A lower bound from overlapping impurity models for a C₁₁H₁₁ anion with one pentagon in the Hubbard model

The neutral parent is C₁₁H₁₁, with the SMILES [CH2]C=CC(C=C)=C1C=CC=C1. Its 11 carbons, numbered in that order, have one π orbital each, and the 11 bonds are 1–2–3–4–5–6, 7–8–9–10–11, 4–7 and 7–11. The Hamiltonian is H = −t Σ hᵢⱼ + U Σ nᵢ↑nᵢ↓, where hᵢⱼ = Σσ (c†ᵢσ cⱼσ + h.c.) hops along a bond. Here t = 1 and U = 1, so energies are in units of t.

We bound E₀, the lowest energy of this finite lattice model with 12 π electrons, by writing H as small impurity models plus free electrons.

Bounds are rounded outwards (lower ones down, upper ones up). Gaps and their percentages come from the printed numbers.

The Hückel levels are −2.258, −1.735, −1.272, −0.782, −0.618, −0.283, 0.463, 1.209, 1.498, 1.618 and 2.159, so 12 free electrons close a shell below a gap of 0.746. The best determinant found gives −10.6050 and a Lanczos vector of spin 0 over 213,444 determinants gives E₀ ≤ −10.8096. The difference, 0.2046, serves as the correlation energy.

Let P be the spin-summed density matrix of free electrons at a temperature τ. For τ = 0.2, the best of seven tried for single atoms, the chemical potential is 0.12 and the occupations, each rounded from its full value, are over 1.99 (×3), 1.98, 1.95, 1.76, 0.30, 0.01 and under 0.01 (×3). In P, atom i is tied to just one other orbital, its bath fᵢ ∝ Σ Pᵢⱼcⱼ over j ≠ i. Since n↑n↓ = 0.5(n − 1)² + 0.5(n − 1), we take from H, for each atom, the two-orbital piece 0.5(nᵢ − 1)² − vΣσ(c†ᵢσfᵢσ + h.c.) + a(nᵢ − 1) + b(Σσ f†ᵢσfᵢσ − 1), with fᵢ normalized. What remains has no interaction, and the lowest energies of all the parts add up to a lower bound, although the fᵢ overlap. A piece's lowest energy is taken over all electron numbers. Below, fᵢ is row i of 100P, rounded and without its smallest entries, for the first of the equivalent atoms; v, a and b are tuned; and the slack is the piece's mean in the symmetry-averaged trial state less its bound.

atoms | fᵢ ∝ | v | a | b | energy ≥ | slack
1 | 80c₂ − 25c₄ + 16c₆ + 9c₈ + 9c₁₁ − 8c₃ + 6c₇ − 6c₉ − 6c₁₀ | 0.17 | −0.04 | 0.1 | −0.1781 | 0.038
2 | 80c₁ + 55c₃ − 9c₅ − 8c₇ + 3c₉ + 3c₁₀ | 0.48 | −0.26 | −0.2 | −0.7432 | 0.015
3 | 63c₄ + 55c₂ − 25c₆ − 14c₈ − 14c₁₁ − 8c₁ + 8c₉ + 8c₁₀ − 7c₇ | 0.22 | −0.01 | 0.12 | −0.2618 | 0.040
4 | 63c₃ + 47c₅ + 43c₇ − 25c₁ − 8c₉ − 8c₁₀ | 0.29 | −0.25 | −0.25 | −0.3829 | 0.036
5 | 84c₆ + 47c₄ − 9c₂ − 8c₈ − 8c₁₁ + 4c₉ + 4c₁₀ | 0.48 | −0.04 | −0.04 | −0.7421 | 0.013
6 | 84c₅ − 25c₃ + 16c₁ − 12c₇ + 4c₉ + 4c₁₀ | 0.24 | −0.2 | −0.19 | −0.2913 | 0.022
7 | 57c₈ + 57c₁₁ + 43c₄ − 19c₉ − 19c₁₀ − 12c₆ − 8c₂ − 7c₃ + 6c₁ | 0.54 | 0.15 | 0.4 | −0.8764 | 0.020
8, 11 | 67c₉ + 57c₇ − 24c₁₁ − 20c₁₀ − 14c₃ + 9c₁ − 8c₅ | 0.34 | −0.3 | −0.07 | −0.4924 | 0.020
9, 10 | 67c₈ + 61c₁₀ − 20c₁₁ − 19c₇ + 8c₃ − 8c₄ − 6c₁ + 4c₅ + 4c₆ + 3c₂ | 0.5 | 0.1 | 0.36 | −0.8008 | 0.016

The 11 pieces add up to at least −6.0622. H's one-body matrix less theirs has eigenvalues e = −1.503, −0.936, −0.362, −0.067, 0.167, 0.171, 0.175, 0.188, 0.460, 0.758 and 1.478, and the remainder is Σ e(n − 1) over those orbitals, plus (U/2)(12 − 11) = 0.5. With 12 electrons Σ e(n − 1) is at least −5.590, so E₀ ≥ 0.5 − 5.59 − 6.0622 = −11.1522. The 11 pieces' slacks add up to 0.256, which is 75% of the 0.3426 between this and the upper bound. The pieces take so much hopping that the gap at the Fermi level shrinks from 0.746 to almost nothing in the remainder.

With P unrounded, τ sets how far the baths reach. A piece can also be a bond with its baths (orthogonalized to it and each other), any one-body terms and tuned shares of U. Each bound is found and verified in about 0.2 s for atoms and 0.8 s for bonds, and gaps are shares of the correlation energy.

τ | neighbours' share of Σ Pᵢⱼ², i ≠ j | E₀ ≥ from 11 atoms | gap | E₀ ≥ from 11 bonds | gap
0.1 | 86% | −11.1553 | 169% | −10.8778 | 33%
0.2 | 90% | −11.1416 | 162% | −10.8994 | 44%
0.3 | 92% | −11.1625 | 172% | −10.9121 | 50%
0.5 | 96% | −11.2879 | 234% | −10.9160 | 52%
0.7 | 98% | −11.3842 | 281% | −10.9260 | 57%
1 | 99% | −11.4385 | 307% | −10.9474 | 67%
2 | 99.9% | −11.5000 | 337% | −10.9768 | 82%

At τ = 0.1, the 13 connected triples with their baths (up to six orbitals, 30 s) give E₀ ≥ −10.8290, a gap of 9.5%. Without baths, the bounds and gaps are −12.8951 (1019%) for atoms, −12.0993 (630%) for bonds, −11.3729 (275%) for triples and −11.0740 (129%) for connected sets of four. At best, −10.8290 ≤ E₀ ≤ −10.8096. At other U, the best of those temperatures give:

U | best determinant | E₀ ≤ | τ | E₀ ≥ from atoms | gap | τ | E₀ ≥ from bonds | gap
0.5 | −12.2500 | −12.3015 | 0.1 | −12.3955 | 183% | 0.1 | −12.3196 | 35%
2 | −7.353 | −8.120 | 0.5 | −9.000 | 115% | 0.1 | −8.385 | 35%
4 | −2.096 | −3.757 | 1 | −5.400 | 99% | 1 | −4.315 | 34%
8 | 4.238 | 2.545 | 2 | 0.172 | 140% | 2 | 1.567 | 58%